A moment bootstrap for the t–J model on a two-dimensional net with four-rings, hexagons and three sites per cell at n = 5/6

Spin-½ electrons move on an infinite two-dimensional lattice with sites A, B and C in each cell, and the operators c are projected so that no site is doubly occupied. Each cell's bonds, with the far end's cell offset in brackets, are of four types:
  α: A–B, A–B(1,1)
  β: A–C
  γ: A–A(1,0)
  δ: C–C(1,0)
Coordination numbers are 5 for A, 2 for B, and 3 for C.

  H = Σ_bonds [−t T_ij + J(S_i·S_j − (1/4) n_i n_j)],

with T_ij = Σ_σ (c†_iσ c_jσ + h.c.), n_i = n_i↑ + n_i↓ and S_i the spin at i. Here t = 1 and J = 0.2. There are n = 5/6 electrons per site, or 5/2 per cell, and e is the ground-state energy per site. Which families of operators raise the lower bound on e most?

Bounds on e are rounded outwards (lower ones down, upper ones up). Gaps and percentages come from the rounded bounds.

For any operators O_a, the matrix ⟨O_a† O_b⟩ is positive semidefinite. The expectation values (moments) of a ground state averaged over the symmetries of H obey this. So the least energy of all symmetric moments that do, and that have the given density, is a lower bound, which a sum of squares certifies. Sites are named by position, so B10 is site B of cell (1,0). The equations of motion
  [c↑(A10), H] = −[c↑(A00) + c↑(B10) + c↑(C10) + c↑(A20) + c↑(B21)] − 0.05 [n(A00) + n(B10) + n(C10) + n(A20) + n(B21)] c↑(A10) + 0.1([S(A00) + S(B10) + S(C10) + S(A20) + S(B21)]·σ c(A10))↑ + 0.5 n(A10) [c↑(A00) + c↑(B10) + c↑(C10) + c↑(A20) + c↑(B21)] − (S(A10)·σ [c(A00) + c(B10) + c(C10) + c(A20) + c(B21)])↑,
  [c↑(B11), H] = −[c↑(A00) + c↑(A11)] − 0.05 [n(A00) + n(A11)] c↑(B11) + 0.1([S(A00) + S(A11)]·σ c(B11))↑ + 0.5 n(B11) [c↑(A00) + c↑(A11)] − (S(B11)·σ [c(A00) + c(A11)])↑,
  [c↑(C10), H] = −[c↑(C00) + c↑(A10) + c↑(C20)] − 0.05 [n(C00) + n(A10) + n(C20)] c↑(C10) + 0.1([S(C00) + S(A10) + S(C20)]·σ c(C10))↑ + 0.5 n(C10) [c↑(C00) + c↑(A10) + c↑(C20)] − (S(C10)·σ [c(C00) + c(A10) + c(C20)])↑
suggest which O to try, with σ the Pauli matrices.

Positive density matrices on single bonds, kept throughout, give e ≥ −0.8148. At that optimum the amplitudes g = ⟨c†_i↑ c_j↑⟩ around site A have Σg² = 2 × 0.083² + 0.092² + 2 × 0.137² ≈ 0.060, within Pauli's limit ⟨n↑⟩(1 − ⟨n↑⟩) = 0.363 × 0.637 ≈ 0.231. Operators are taken from windows: those of radius 0 to 2, counted in bonds, around the sites A00 C00 A10 C10 hold 4, 12 and 24 sites. Taking as O every c_i and c†_i in the largest window gains nothing at this precision. That optimum has Σg² = 2 × 0.083² + 0.092² + 2 × 0.137² ≈ 0.060. The site is empty, spin up or spin down with probabilities 0.275, 0.3625 and 0.3625, and Cauchy–Schwarz limits Σg² to 0.275 × 0.3625 ≈ 0.100.

Upper bounds come from trial states. Uncorrelated sites, filled at random, have energy −25/432. A Fermi sea with one fixed spin direction on each site (a net spin of 0.42 per site) gives e ≤ −0.4588. Separate strips holding 9/10 of the bonds, in matrix-product states of bond dimension 120, give e ≤ −0.5185. A gap is the distance from a lower bound to −0.5185, relative to the energy −25/432 + 0.5185 ≈ 0.4606 gained over the uncorrelated sites.

Each round now tries every remaining family and keeps the best. One-site operators fill the window of radius 2, and the others that of radius 1, which has 14 bonds. Here a pair i, j is a bond; a triple i, j, k is any three connected sites; l is two bonds from i; ñ_i = n_i − 2/3. Adjoints and all spin components are included. The 5-site ρ is the density matrix of the sites A00 B00 C00 A10 C10. A ground state also has ⟨[H, O]⟩ = 0, which is tried for number-conserving O of low degree whose equation needs no new moments. Trials above a size limit were skipped. Each entry is the rise of the rounded lower bound, in percent of the distance 0.2963 from −0.8148 to the upper bound, and 0 stands for anything under 0.05.
family | new moments at first | round 1 | round 2 | round 3 | round 4
{n_i, S_i, c†_i c_j} | 282 | 27.6 | 0.6 | 0.8 | 0.5
c_i c_j | 52 | 0 | 1.2 | 0.9 | kept
ñ_i c_j | 185 | 4.0 | 1.7 | not tried | not tried
S_i c_j | 258 | 55.1 | kept | kept | kept
S_i S_j | 67 | 16.0 | 0 | 0 | 0
ñ_i ñ_j | 31 | 0 | 0 | 0 | 0
ñ_i ñ_j c_k | 1184 | 2.1 | not tried | not tried | not tried
c†_i c_l | 231 | 0 | 0 | 0 | 0
S_i c_l | 575 | 0 | 3.5 | kept | kept
S_i S_l | 174 | 0 | 0 | 0 | 0
5-site ρ | 545 | 33.4 | 1.5 | not tried | not tried
⟨[H, O]⟩ = 0 | 0 | no equations | no equations | 0 | 0
Once S_i c_j is in, the gain from S_i c_l grows from 0% to 3.5%. Once S_i c_j is in, the gain from c_i c_j grows from 0% to 1.2%. Most of what 5-site ρ offered in round 1 is also supplied by S_i c_j. Most of what {n_i, S_i, c†_i c_j} offered in round 1 is also supplied by S_i c_j.

In the ladder each row adds to those above it. The last columns are some uncertified means at one optimum. Sums and limits use their unrounded values.
added | moments | largest matrix | seconds for this solve alone | lower bound | gap | T_ij on α | S_i·S_j on α | T_ij on β | S_i·S_j on β | T_ij on γ | Σg² | its Cauchy–Schwarz limit
bonds only | 15 | 2 | <0.1 | −0.8148 | 64% | 0.334 | −0.468 | 0.369 | −0.451 | 0.549 | 0.060 | 0.100
c_i | 57 | 24 | <0.1 | −0.8148 | 64% | 0.334 | −0.468 | 0.369 | −0.451 | 0.549 | 0.060 | 0.100
S_i c_j | 315 | 52 | 0.2 | −0.6514 | 29% | 0.302 | −0.234 | 0.325 | −0.134 | 0.385 | 0.037 | 0.095
S_i c_l | 1192 | 100 | 4 | −0.6411 | 27% | 0.308 | −0.215 | 0.316 | −0.087 | 0.389 | 0.037 | 0.096
c_i c_j | 1230 | 100 | 3 | −0.6385 | 26% | 0.310 | −0.214 | 0.311 | −0.085 | 0.384 | 0.037 | 0.096
{n_i, S_i, c†_i c_j} | 1436 | 100 | 5 | −0.6370 | 26% | 0.310 | −0.215 | 0.307 | −0.080 | 0.386 | 0.037 | 0.096
A spin with five neighbours has Σ_j S_i·S_j ≥ −1.75. In the row 'c_i', site A holds a spin with probability 0.725, which allows −1.269, yet the sum is −2.064. The later rows respect this to 0.01 at that site.

From the bound −0.6370 after round 4, leaving out S_i c_j costs 0.0419; c_i costs 0.0342; S_i c_l costs 0.0106; c_i c_j costs 0.0017; {n_i, S_i, c†_i c_j} costs 0.0015.

The gap 0.1185 of the best bound splits among the terms of H by the difference of their uncertified means:
term | coefficient per site | mean in the bound | in the best trial state | part of the gap
T_ij on α bonds | −2/3 | 0.3102 | 0.1817 | 0.0857
S_i·S_j on α bonds | 2/15 | −0.2150 | −0.1586 | 0.0075
T_ij on β bonds | −1/3 | 0.3070 | 0.3332 | −0.0087
S_i·S_j on β bonds | 1/15 | −0.0796 | 0.0185 | 0.0065
T_ij on γ bonds | −1/3 | 0.3861 | 0.3483 | 0.0126
T_ij on δ bonds | −1/3 | 0.2664 | 0.2429 | 0.0078
S_i·S_j on δ bonds | 1/15 | −0.2989 | −0.2024 | 0.0064
Five smaller terms, not listed, make up 0.0005. These approximate parts add up to 0.1183.

Result: −0.6370 ≤ e ≤ −0.5185, a gap of 26%. The best mean-field energy found, −0.4588, is too high by 0.0597 to 0.1782.